Choosing operators to bound an observable: one Ge–Ge σ bond and one Ge–H σ bond of digermane with its Ge1–Ge2 bond stretched to 3.50 Å

Digermane (Ge₂H₆, SMILES [GeH3][GeH3], with its heavy atoms numbered from the left), with its Ge1–Ge2 bond stretched from 2.36 to 3.50 Å. Bond lengths in Å: Ge2–H8 1.50. We keep 4 electrons in 4 atom-centred combinations of RHF/def2-SVP orbitals, and freeze the other 66. They are 1 = sp(Ge2→H8), 2 = s(H8), 3 = sp(Ge1→Ge2), 4 = sp(Ge2→Ge1).

Let a_p and b_p remove an up and a down electron from orbital p, and E_pq = a_p†a_q + b_p†b_q. Then H = Σ h_pq E_pq + ½ Σ (pq|rs) (E_pq E_rs − δ_qr E_ps) is defined by these rounded integrals, with h_pq = h_qp and (pq|rs) = (qp|rs) = (rs|pq). Any others are set to zero. That can drop small repulsion integrals, apart from their mean field, which we add to h. With that and the rounding, this H is only a model of the active space. Energies are in millihartree.
h11 = −1173, h22 = −1309, h33 = −905, h44 = −1164, h12 = −315, h13 = −4, h14 = −118, h23 = −8, h24 = 13, h34 = −94
(11|11) = 448, (11|22) = 384, (11|33) = 173, (11|44) = 340, (22|22) = 777, (22|33) = 143, (22|44) = 255, (33|33) = 407, (33|44) = 227, (44|44) = 407
(12|12) = 14, (13|13) = 2, (14|14) = 35, (24|24) = 5, (34|34) = 7
(11|12) = 23, (11|13) = 4, (11|14) = 23, (11|24) = −5, (11|34) = −3, (22|12) = 22, (22|13) = 6, (22|14) = 14, (22|23) = −6, (22|24) = −25, (22|34) = −4, (33|12) = −4, (33|13) = −4, (33|14) = 7, (33|24) = 5, (33|34) = 12, (44|12) = −4, (44|13) = −3, (44|14) = 21, (44|24) = 8, (44|34) = 12
(12|14) = 3, (12|24) = −3, (12|34) = −2, (13|14) = −3, (14|24) = −3, (14|34) = 2

E₀ is the lowest energy of this finite-basis H for 4 electrons with total spin 0. ⟨H⟩ is linear in the moments γ_pq = ⟨E_pq⟩ and Γ(pq|rs) = ⟨E_pq E_rs⟩ − δ_qr γ_ps, the spin-free one- and two-electron reduced density matrices (RDMs). As H is real, we can take the state to be real, with γ_pq = γ_qp and Γ(pq|rs) = Γ(rs|pq) = Γ(qp|sr). Minimizing ⟨H⟩ over all values of the moments that meet a chosen set of necessary conditions is a semidefinite program, and gives a lower bound (the variational 2-RDM method, or bootstrap).

Our operators are the excitations E_pq, the triplet excitations M_pq = √6 b_p†a_q, the singlet pairs S_pq = b_q a_p + b_p a_q, the triplet pairs T_pq = √6 a_q a_p, the hole pairs S† and T†, and c_p = √2 a_p and c†. The square roots only clear fractions. Averaging a state over all directions of its spin leaves γ and Γ unchanged, so we always do so, for trial states too. Then γ and Γ determine the averages of our operators' products. Normal ordering gives
⟨E_pq†E_rs⟩ = δ_pr γ_qs + Γ(qp|rs)
⟨M_pq†M_rs⟩ = 3δ_pr γ_qs − Γ(qp|rs) − 2Γ(qs|rp)

The N-representability conditions that we impose are:
- Sum rules, two for the number of electrons and one for the total spin: Σ γ_pp = 4, Σ_r Γ(pq|rr) = 3γ_pq and Σ_r Γ(pr|rq) = 0.
- Box bounds: 0 ≤ γ_pp ≤ 2, 0 ≤ Γ(pp|qq) ≤ 4, and any other γ is within ±1 and Γ within ±2.
- ⟨A†A⟩ ≥ 0 for each single operator A above.
- The square O†O has ⟨O†O⟩ ≥ 0 for every real combination O of the operators in a chosen basis, so that their moment matrix ⟨A†B⟩ is positive semidefinite. It has a block for each type of operator, and the constant 1 counts as type E. Complete blocks give the P (S, T), Q (S†, T†) and G (E, M) conditions.

This H is small enough to diagonalize, so we do that first. To make a trial state, we take the main kets of the exact lowest state, and optimize and round their amplitudes. This trial state, which we don't normalize, gives an upper bound. In its kets, pq creates the singlet pair a_p†b_q† + a_q†b_p†, and pp creates a_p†b_p†.
ψ = 200|12 34⟩ + 184|22 34⟩ + 149|11 34⟩ + 126|12 33⟩ + 122|12 44⟩ + 117|22 44⟩ + 111|22 33⟩ + 98|11 33⟩ + 87|11 44⟩ − 30|23 44⟩ − 22|11 23⟩ + 16|13 22⟩ + 16|24 33⟩ − 15|13 44⟩ − 9|11 24⟩ + 8|14 33⟩ + 5|14 22⟩ − 4|11 22⟩ − 4|33 44⟩
Its energy is U ≈ −3646.421, and its correlation energy, counted from the determinant of its most occupied natural orbitals, is 33. The orbitals hold 0.91, 1.08, 1.01 and 1.00 electrons. By the gap we mean U minus the lower bound, and by a gain or loss a rise or fall of the lower bound. We also solve with complete blocks beforehand, and use that bound and E₀ to judge our progress and decide when to stop.

We want to bound X = γ44 in the lowest state with this number and spin. It is the number of electrons in orbital 4, and is 0.995 in ψ. That lowest state has ⟨H⟩ ≤ U, so we add that to the conditions, and find the least and the greatest X that they allow. We start from 32 operators, and drop 7 that add little to the energy's bound. That gives this basis:
Complete blocks: S†, T†
Block S: all but S13

We first find the interval that complete blocks allow, so that we can stop if ours gets nearly as narrow. At each step we look for single operators or groups of up to three that would rule out the solution at either end, and shortlist them by cheap estimates that use ψ. We try each candidate by solving for both ends again, and keep the one that narrows the interval most per operator. Those that we show or work through are picked afterwards: the winner, the best for each end and for the energy, and a sample that favours the better ones. We give each with the lowest eigenvalue that its block would have at each end's solution, and with what it would gain for the energy's own lower bound. The ends are rounded outwards, and their rises and falls follow from the rounded ends. Choices are made before rounding, and ties or very near ties are broken arbitrarily. Gains, losses and computed bounds follow from the rounded gaps, so a very small gain or loss shows as zero. Moments, matrix entries, weights and other diagnostics are each rounded from unrounded values, so they can disagree in the last digits, or show as zero when small. Numbers are computed in floating point unless they are called proved. Proved bounds are also rounded outwards, and the proof rounds U up. By the minimizer we mean the optimal moments, taken near their analytic centre if they aren't unique.

Step 1. Now 0.789 ≤ X ≤ 1.195, and the gap is 10.16. We try 8 candidates, and show 7.
The solution with the least X has Γ(11|22) = 0.64 (0.59 in ψ) and Γ(12|21) = 0.63 (0.58 in ψ; coefficient 14 in ⟨H⟩, counting every term with this moment). For A = M12 and B = M11,
⟨A†A⟩ = 3γ22 − 2Γ(11|22) − Γ(12|21) = 1.292
⟨A†B⟩ = 3γ12 − 3Γ(11|12) = 1.586, ⟨B†B⟩ = 3γ11 − 3Γ(11|11) = 1.881
So O = A − 0.8B has ⟨O†O⟩ = −0.042, against 0.039 in ψ.
add | eigenvalue at the least X | at the greatest | rise of the least X | fall of the greatest | gain for the energy
E11, E33, E34 | −0.066 | −0.011 | 0.016 | 0.000 | 0.72
M11, M12 | −0.027 | −0.025 | 0.008 | 0.007 | 0.68
M11, M12, M43 | −0.033 | −0.037 | 0.009 | 0.008 | 0.75
M11, M21 | −0.021 | −0.021 | 0.004 | 0.004 | 0.42
M34, M44 | −0.026 | −0.021 | 0.007 | 0.004 | 0.45
M43, M44 | −0.016 | −0.024 | 0.002 | 0.006 | 0.39
S13 | −0.00056 | −0.0030 | 0.000 | 0.000 | 0.01
We keep M11 and M12.

Step 2. Now 0.797 ≤ X ≤ 1.188, and the gap is 9.48. We try 20 candidates, and show 10.
The solution with the greatest X has Γ(11|12) = 0.419 (0.435 in ψ; coefficient 46 in ⟨H⟩) and Γ(11|22) = 0.620 (0.590 in ψ). For A = M12, B = M11 and C = M41,
⟨A†A⟩ = 3γ22 − 2Γ(11|22) − Γ(12|21) = 1.4278
⟨A†B⟩ = 3γ12 − 3Γ(11|12) = 1.6172, ⟨B†B⟩ = 3γ11 − 3Γ(11|11) = 1.8318
⟨A†C⟩ = −3Γ(12|14) = −0.221, ⟨B†C⟩ = −3Γ(11|14) = −0.142, ⟨C†C⟩ = 3γ11 − 2Γ(11|44) − Γ(14|41) = 1.44
So O = A − 0.9B + 0.07C has ⟨O†O⟩ = −0.0054, against 0.014 in ψ.
add | at the least | at the greatest | rise | fall | energy
E11, E33, E34 | −0.076 | −0.023 | 0.017 | 0.002 | 0.93
M13, M41 | −0.0069 | −0.0087 | 0.003 | 0.004 | 0.33
M13, M42 | −0.0081 | −0.011 | 0.004 | 0.004 | 0.34
M21 | −0.0088 | −0.0087 | 0.004 | 0.004 | 0.35
M23 | −0.0020 | −0.0037 | 0.001 | 0.001 | 0.10
M32 | −0.0040 | −0.0043 | 0.002 | 0.002 | 0.17
M33 | −0.00032 | −0.00046 | 0.000 | 0.000 | 0.01
M41 | −0.0036 | −0.0036 | 0.002 | 0.002 | 0.17
M42 | −0.0046 | −0.0047 | 0.002 | 0.002 | 0.19
M43, M44 | −0.027 | −0.027 | 0.003 | 0.002 | 0.18
We keep M21, which moves an electron from sp(Ge2→H8) to s(H8) and flips its spin.

Step 3. Now 0.801 ≤ X ≤ 1.184, and the gap is 9.13. We try 21 candidates, and show 8.
The solution with the least X has Γ(12|12) = 0.368 (0.398 in ψ; coefficient 14 in ⟨H⟩) and Γ(11|22) = 0.619 (0.590 in ψ). For A = M11, B = M12, C = M21 and D = M33,
⟨A†A⟩ = 3γ11 − 3Γ(11|11) = 1.83769
⟨A†B⟩ = 3γ12 − 3Γ(11|12) = 1.580088, ⟨B†B⟩ = 3γ22 − 2Γ(11|22) − Γ(12|21) = 1.36640
⟨A†C⟩ = −3Γ(11|12) = −1.29620, ⟨B†C⟩ = −3Γ(12|12) = −1.10458, ⟨C†C⟩ = 3γ11 − 2Γ(11|22) − Γ(12|21) = 0.92687
⟨A†D⟩ = −Γ(11|33) − 2Γ(13|31) = 0.0189, ⟨B†D⟩ = −Γ(12|33) − 2Γ(13|32) = 0.0025, ⟨C†D⟩ = −Γ(12|33) − 2Γ(13|32) = 0.002, ⟨D†D⟩ = 3γ33 − 3Γ(33|33) = 2.00
So O = A − 0.71B + 0.557C − 0.01D has ⟨O†O⟩ = −0.00015, against 0.013 in ψ.
add | at the least | at the greatest | rise | fall | energy
E11, E33, E34 | −0.086 | −0.032 | 0.022 | 0.006 | 1.36
M14 | −0.000021 | −0.000052 | 0.000 | 0.000 | 0.00
M22 | −0.00014 | −0.000044 | 0.000 | 0.000 | 0.01
M23, M31, M32 | −0.0070 | −0.010 | 0.001 | 0.000 | 0.05
M24, M31, M32 | −0.0087 | −0.0085 | 0.001 | 0.000 | 0.05
M31, M32 | −0.0065 | −0.0080 | 0.001 | 0.000 | 0.05
M33 | −0.00010 | −0.000064 | 0.000 | 0.000 | 0.01
M44 | −0.000071 | −0.000054 | 0.000 | 0.000 | 0.01
We keep E11, E33 and E34.

Step 4. Now 0.823 ≤ X ≤ 1.178, and the gap is 7.77. We try 24 candidates, and show 7.
The solution with the greatest X has γ11 = 0.902 (0.913 in ψ) and Γ(12|12) = 0.385 (0.398 in ψ; coefficient 14 in ⟨H⟩). For A = M11, B = M12, C = M21 and D = M24,
⟨A†A⟩ = 3γ11 − 3Γ(11|11) = 1.77561
⟨A†B⟩ = 3γ12 − 3Γ(11|12) = 1.62487, ⟨B†B⟩ = 3γ22 − 2Γ(11|22) − Γ(12|21) = 1.49621
⟨A†C⟩ = −3Γ(11|12) = −1.27323, ⟨B†C⟩ = −3Γ(12|12) = −1.15511, ⟨C†C⟩ = 3γ11 − 2Γ(11|22) − Γ(12|21) = 0.9238
⟨A†D⟩ = −Γ(11|24) − 2Γ(12|41) = −0.1126, ⟨B†D⟩ = −3Γ(12|42) = −0.0137, ⟨C†D⟩ = 3γ14 − Γ(12|24) − 2Γ(14|22) = 0.144, ⟨D†D⟩ = 3γ44 − 2Γ(22|44) − Γ(24|42) = 1.31
So O = A − 0.71B + 0.48C + 0.03D has ⟨O†O⟩ = −0.00045, against 0.0031 in ψ.
add | at the least | at the greatest | rise | fall | energy
1 | −0.014 | −0.00042 | 0.009 | 0.000 | 0.36
E12 | −0.039 | −0.065 | 0.028 | 0.040 | 2.78
E12, E43, E44 | −0.10 | −0.13 | 0.070 | 0.069 | 4.92
E41 | −0.0066 | −0.0038 | 0.003 | 0.001 | 0.18
E43, E44 | −0.077 | −0.11 | 0.069 | 0.068 | 4.87
M24 | −0.000080 | −0.00029 | 0.000 | 0.000 | 0.01
S13 | −0.018 | −0.0089 | 0.003 | 0.000 | 0.13
We keep E12, which moves an electron from s(H8) to sp(Ge2→H8).

Step 5. Now 0.851 ≤ X ≤ 1.138, and the gap is 4.99. We try 22 candidates, and show 7.
The solution with the least X has Γ(11|33) = 1.16 (0.93 in ψ). For A = E11, B = E12, C = E33 and D = E21,
⟨A†A⟩ = γ11 + Γ(11|11) = 1.2457
⟨A†B⟩ = γ12 + Γ(11|12) = 1.4013, ⟨B†B⟩ = γ22 + Γ(12|21) = 1.664
⟨A†C⟩ = Γ(11|33) = 1.1598, ⟨B†C⟩ = Γ(12|33) = 1.126, ⟨C†C⟩ = γ33 + Γ(33|33) = 1.609
⟨A†D⟩ = Γ(11|12) = 0.434, ⟨B†D⟩ = Γ(12|12) = 0.390, ⟨C†D⟩ = Γ(12|33) = 1.126, ⟨D†D⟩ = γ11 + Γ(12|21) = 1.50
So O = A − 0.6B − 0.46C + 0.2D has ⟨O†O⟩ = −0.0090, against 0.070 in ψ.
add | at the least | at the greatest | rise | fall | energy
E14 | −0.0037 | −0.0030 | 0.004 | 0.003 | 0.19
E21 | −0.019 | −0.0082 | 0.015 | 0.007 | 0.72
E21, E22 | −0.038 | −0.038 | 0.039 | 0.039 | 2.31
E21, E22, E31 | −0.043 | −0.041 | 0.043 | 0.041 | 2.47
E24 | −0.0046 | −0.0042 | 0.004 | 0.004 | 0.26
E32 | −0.0016 | −0.0017 | 0.002 | 0.002 | 0.08
E43, E44 | −0.043 | −0.034 | 0.042 | 0.029 | 2.14
We keep E21 and E22.

Step 6. Now 0.890 ≤ X ≤ 1.099, and the gap is 2.679. We try 18 candidates, and show 7.
The solution with the greatest X has Γ(11|12) = 0.429 (0.435 in ψ; coefficient 46 in ⟨H⟩) and Γ(13|42) = −0.49 (−0.43 in ψ; coefficient 0 in ⟨H⟩). For A = M12, B = M11 and C = M34,
⟨A†A⟩ = 3γ22 − 2Γ(11|22) − Γ(12|21) = 1.491
⟨A†B⟩ = 3γ12 − 3Γ(11|12) = 1.6178, ⟨B†B⟩ = 3γ11 − 3Γ(11|11) = 1.763
⟨A†C⟩ = −Γ(12|43) − 2Γ(13|42) = 0.133, ⟨B†C⟩ = −Γ(11|34) − 2Γ(13|41) = −0.036, ⟨C†C⟩ = 3γ44 − 2Γ(33|44) − Γ(34|43) = 1.17
So O = A − 0.9B − 0.1C has ⟨O†O⟩ = −0.014, against 0.022 in ψ.
add | at the least | at the greatest | rise | fall | energy
E24 | −0.0013 | −0.0010 | 0.003 | 0.002 | 0.128
E31 | −0.0022 | −0.0015 | 0.004 | 0.002 | 0.163
E32 | −0.0019 | −0.0015 | 0.004 | 0.002 | 0.162
E41 | −0.0026 | −0.0020 | 0.005 | 0.004 | 0.229
E44 | −0.0049 | −0.0034 | 0.011 | 0.008 | 0.448
M33 | −0.0055 | −0.0058 | 0.007 | 0.006 | 0.342
M34 | −0.023 | −0.019 | 0.011 | 0.012 | 0.546
We keep M34, which moves an electron from sp(Ge2→Ge1) to sp(Ge1→Ge2) and flips its spin.

Step 7. Now 0.901 ≤ X ≤ 1.087, and the gap is 2.133. We try 20 candidates, and show 6.
The solution with the least X has γ44 = 0.90 (1.00 in ψ) and Γ(33|33) = 0.39 (0.28 in ψ). For A = M21, B = M34, C = M11 and D = M33,
⟨A†A⟩ = 3γ11 − 2Γ(11|22) − Γ(12|21) = 0.989
⟨A†B⟩ = −Γ(12|34) − 2Γ(14|32) = −0.031, ⟨B†B⟩ = 3γ44 − 2Γ(33|44) − Γ(34|43) = 0.578
⟨A†C⟩ = −3Γ(11|12) = −1.309, ⟨B†C⟩ = −Γ(11|34) − 2Γ(13|41) = 0.020, ⟨C†C⟩ = 3γ11 − 3Γ(11|11) = 1.750
⟨A†D⟩ = −Γ(12|33) − 2Γ(13|32) = −0.010, ⟨B†D⟩ = 3γ34 − 3Γ(33|34) = 1.096, ⟨C†D⟩ = −Γ(11|33) − 2Γ(13|31) = −0.106, ⟨D†D⟩ = 3γ33 − 3Γ(33|33) = 2.123
So O = A − B + 0.8C + 0.6D has ⟨O†O⟩ = −0.042, against 0.019 in ψ.
add | at the least | at the greatest | rise | fall | energy
1 | −0.0026 | −0.0021 | 0.014 | 0.011 | 0.535
E31 | −0.0026 | −0.0020 | 0.005 | 0.004 | 0.210
E32 | −0.0019 | −0.0016 | 0.004 | 0.004 | 0.187
E32, E41 | −0.0047 | −0.0046 | 0.007 | 0.006 | 0.280
E42 | −0.0026 | −0.0021 | 0.006 | 0.006 | 0.275
M33 | −0.017 | −0.015 | 0.001 | 0.001 | 0.067
We keep the constant.

Step 8. Now 0.915 ≤ X ≤ 1.076, and the gap is 1.598. We try 23 candidates, and show 8.
The solution with the least X has γ44 = 0.92 (1.00 in ψ) and Γ(33|33) = 0.37 (0.28 in ψ). For A = M21, B = M34, C = M11 and D = M33,
⟨A†A⟩ = 3γ11 − 2Γ(11|22) − Γ(12|21) = 0.983
⟨A†B⟩ = −Γ(12|34) − 2Γ(14|32) = −0.046, ⟨B†B⟩ = 3γ44 − 2Γ(33|44) − Γ(34|43) = 0.607
⟨A†C⟩ = −3Γ(11|12) = −1.309, ⟨B†C⟩ = −Γ(11|34) − 2Γ(13|41) = 0.024, ⟨C†C⟩ = 3γ11 − 3Γ(11|11) = 1.760
⟨A†D⟩ = −Γ(12|33) − 2Γ(13|32) = −0.008, ⟨B†D⟩ = 3γ34 − 3Γ(33|34) = 1.128, ⟨C†D⟩ = −Γ(11|33) − 2Γ(13|31) = −0.128, ⟨D†D⟩ = 3γ33 − 3Γ(33|33) = 2.137
So O = A − B + 0.8C + 0.6D has ⟨O†O⟩ = −0.041, against 0.019 in ψ.
add | at the least | at the greatest | rise | fall | energy
E13, E23 | −0.0036 | −0.0038 | 0.004 | 0.004 | 0.166
E14, E23, E41 | −0.0028 | −0.0045 | 0.001 | 0.001 | 0.036
E31, E32 | −0.0031 | −0.0028 | 0.001 | 0.001 | 0.041
M13 | 0 | −0.00037 | 0.000 | 0.000 | 0.000
M32 | −0.00026 | −0.00012 | 0.000 | 0.000 | 0.006
M33 | −0.015 | −0.012 | 0.001 | 0.001 | 0.054
M41 | −0.00013 | −0.000062 | 0.000 | 0.000 | 0.003
S13 | −0.0081 | −0.0065 | 0.000 | 0.001 | 0.014
We keep E13 and E23.

Step 9. Now 0.919 ≤ X ≤ 1.072, and the gap is 1.432. We try 17 candidates, and show 8.
The solution with the least X has Γ(13|42) = −0.49 (−0.43 in ψ; coefficient 0 in ⟨H⟩) and Γ(13|41) = −0.44 (−0.41 in ψ; coefficient −6 in ⟨H⟩). For A = M21, B = M11 and C = M43,
⟨A†A⟩ = 3γ11 − 2Γ(11|22) − Γ(12|21) = 0.9830
⟨A†B⟩ = −3Γ(11|12) = −1.3072, ⟨B†B⟩ = 3γ11 − 3Γ(11|11) = 1.758
⟨A†C⟩ = −Γ(12|43) − 2Γ(13|42) = 0.102, ⟨B†C⟩ = −Γ(11|34) − 2Γ(13|41) = 0.053, ⟨C†C⟩ = 3γ33 − 2Γ(33|44) − Γ(34|43) = 1.11
So O = A + 0.75B − 0.1C has ⟨O†O⟩ = −0.0062, against 0.017 in ψ.
add | at the least | at the greatest | rise | fall | energy
E41 | −0.00013 | −0.000031 | 0.000 | 0.000 | 0.002
E43 | −0.0077 | −0.0055 | 0.001 | 0.000 | 0.021
E43, E44 | −0.016 | −0.012 | 0.001 | 0.000 | 0.021
M13 | −0.000067 | −0.00024 | 0.000 | 0.000 | 0.004
M14 | −0.00037 | −0.00046 | 0.001 | 0.000 | 0.011
M31 | −0.0015 | −0.0011 | 0.002 | 0.001 | 0.045
M22 | −0.0011 | −0.0012 | 0.002 | 0.001 | 0.043
M43 | −0.044 | −0.040 | 0.001 | 0.001 | 0.032
We keep M31, which moves an electron from sp(Ge2→H8) to sp(Ge1→Ge2) and flips its spin.

Step 10. Now 0.9212 ≤ X ≤ 1.0706, and the gap is 1.387. We try 18 candidates, and show 6.
add | at the least | at the greatest | rise | fall | energy
E31 | −0.00034 | −0.00020 | 0.0006 | 0.0006 | 0.021
E43 | −0.0077 | −0.0073 | 0.0012 | 0.0006 | 0.030
M32 | −0.0025 | −0.0042 | 0.0003 | 0.0005 | 0.014
M41 | −0.00016 | −0.00012 | 0.0002 | 0.0001 | 0.004
M43 | −0.048 | −0.049 | 0.0018 | 0.0011 | 0.051
S13 | −0.011 | −0.0074 | 0.0017 | 0.0009 | 0.044
We keep M43, which moves an electron from sp(Ge1→Ge2) to sp(Ge2→Ge1) and flips its spin.

Step 11. Now 0.9230 ≤ X ≤ 1.0695, and the gap is 1.336. We try 22 candidates, and show 5.
add | at the least | at the greatest | rise | fall | energy
E14, E24 | −0.0045 | −0.0069 | 0.0002 | 0.0004 | 0.011
E24 | −0.000038 | −0.000047 | 0.0000 | 0.0001 | 0.004
M22, M24, M33 | −0.019 | −0.019 | 0.0022 | 0.0023 | 0.082
M32 | −0.0059 | −0.0092 | 0.0003 | 0.0006 | 0.017
M33 | −0.012 | −0.0081 | 0.0006 | 0.0003 | 0.020
We keep M22, M24 and M33.

Step 12. Now 0.9252 ≤ X ≤ 1.0672, and the gap is 1.254. We try 20 candidates, and show 6.
The solution with the greatest X has γ33 = 0.94 (1.01 in ψ). For A = M43, B = M33, C = M13 and D = M21,
⟨A†A⟩ = 3γ33 − 2Γ(33|44) − Γ(34|43) = 0.6605
⟨A†B⟩ = −3Γ(33|34) = −1.1792, ⟨B†B⟩ = 3γ33 − 3Γ(33|33) = 2.1528
⟨A†C⟩ = −Γ(13|34) − 2Γ(14|33) = −0.1375, ⟨B†C⟩ = −3Γ(13|33) = −0.002, ⟨C†C⟩ = 3γ33 − 2Γ(11|33) − Γ(13|31) = 1.45
⟨A†D⟩ = −Γ(12|43) − 2Γ(13|42) = 0.062, ⟨B†D⟩ = −Γ(12|33) − 2Γ(13|32) = −0.012, ⟨C†D⟩ = −3Γ(12|13) = 0.01, ⟨D†D⟩ = 3γ11 − 2Γ(11|22) − Γ(12|21) = 0.97
So O = A + 0.55B + 0.1C − 0.06D has ⟨O†O⟩ = −0.0019, against 0.016 in ψ.
add | at the least | at the greatest | rise | fall | energy
E43 | −0.0047 | −0.0053 | 0.0033 | 0.0030 | 0.107
E43, E44 | −0.010 | −0.011 | 0.0033 | 0.0030 | 0.107
M13 | −0.0029 | −0.0024 | 0.0004 | 0.0009 | 0.024
M13, M23 | −0.0046 | −0.0047 | 0.0024 | 0.0023 | 0.081
M13, M23, M32 | −0.0078 | −0.0080 | 0.0031 | 0.0030 | 0.105
M23 | −0.0021 | −0.0013 | 0.0002 | 0.0004 | 0.011
We keep E43, which moves an electron from sp(Ge1→Ge2) to sp(Ge2→Ge1).

Step 13. Now 0.9285 ≤ X ≤ 1.0642, and the gap is 1.147. We try 19 candidates, and show 8.
add | at the least | at the greatest | rise | fall | energy
E14, E32, E41 | −0.0058 | −0.0054 | 0.0045 | 0.0059 | 0.167
E24 | −0.000012 | −0.000005 | 0.0000 | 0.0000 | 0.001
E31, E32 | −0.00093 | −0.0023 | 0.0006 | 0.0011 | 0.028
E31, E32, E41 | −0.0026 | −0.0048 | 0.0007 | 0.0012 | 0.030
E32 | −0.00019 | −0.00022 | 0.0002 | 0.0003 | 0.010
M13 | −0.0010 | −0.0017 | 0.0001 | 0.0003 | 0.007
M32 | −0.0039 | −0.0058 | 0.0005 | 0.0006 | 0.020
M32, M41, M42 | −0.0070 | −0.0061 | 0.0019 | 0.0023 | 0.071
We keep E14, E32 and E41.

Step 14. Now 0.9330 ≤ X ≤ 1.0583, and the gap is 0.980. We try 15 candidates, and show 9.
The solution with the least X has this moment matrix. For A = M12, B = M22, C = M42 and D = M43,
⟨A†A⟩ = 3γ22 − 2Γ(11|22) − Γ(12|21) = 1.4865
⟨A†B⟩ = −3Γ(12|22) = −1.60487, ⟨B†B⟩ = 3γ22 − 3Γ(22|22) = 1.7713
⟨A†C⟩ = −Γ(12|24) − 2Γ(14|22) = −0.1718, ⟨B†C⟩ = −3Γ(22|24) = −0.0643, ⟨C†C⟩ = 3γ22 − 2Γ(22|44) − Γ(24|42) = 1.674
⟨A†D⟩ = −Γ(12|34) − 2Γ(14|32) = −0.029, ⟨B†D⟩ = −Γ(22|34) − 2Γ(23|42) = −0.002, ⟨C†D⟩ = 3γ23 − 2Γ(23|44) − Γ(24|43) = −0.165, ⟨D†D⟩ = 3γ33 − 2Γ(33|44) − Γ(34|43) = 1.06
So O = A + 0.9B + 0.14C + 0.05D has ⟨O†O⟩ = −0.0018, against 0.0030 in ψ.
add | at the least | at the greatest | rise | fall | energy
E24 | −0.0011 | −0.0016 | 0.0025 | 0.0036 | 0.092
E24, E31, E44 | −0.0030 | −0.0039 | 0.0043 | 0.0055 | 0.145
E42 | −0.0025 | −0.0024 | 0.0034 | 0.0031 | 0.101
M13 | −0.00062 | −0.0013 | 0.0001 | 0.0005 | 0.008
M13, M14, M23 | −0.0058 | −0.0067 | 0.0033 | 0.0037 | 0.105
M13, M23 | −0.0044 | −0.0054 | 0.0028 | 0.0034 | 0.094
M14 | −0.0010 | −0.0011 | 0.0003 | 0.0002 | 0.008
M41 | −0.0030 | −0.0027 | 0.0026 | 0.0020 | 0.073
M42 | −0.0027 | −0.0025 | 0.0017 | 0.0014 | 0.050
We keep E42, which moves an electron from s(H8) to sp(Ge2→Ge1).

We have added 23 operators. We stop here to keep the program small. A greedy search for the energy's bound, in which we allow larger groups, would have added the constant, E11, E12, E13, E14, E21, E22, E23, E24, E32, E34, E41, E42, E43, E44, M11, M12, M13, M21, M31, M32, M34 and M43 instead.
basis | least X | greatest X | energy's gap
chosen for X | 0.936 | 1.056 | 0.879
chosen for the energy | 0.940 | 1.052 | 0.778
complete | 0.954 | 1.037 | 0.413

For a proof, we bound H + fX from below with our basis, where 1/|f| is about the multiplier of the energy condition at each end. The certificates, rounded to rational numbers and verified in exact arithmetic, prove that in every state with this number and spin:
⟨H⟩ + 30X ≥ −3618.33, so ⟨H⟩ ≤ −3646.42 gives X ≥ 0.936.
⟨H⟩ − 30X ≥ −3678.08, so ⟨H⟩ ≤ −3646.42 gives X ≤ 1.056.
So we have proved 0.936 ≤ X ≤ 1.056 in the lowest state of this H with this number and spin. The exact state from our earlier diagonalization has X ≈ 0.995.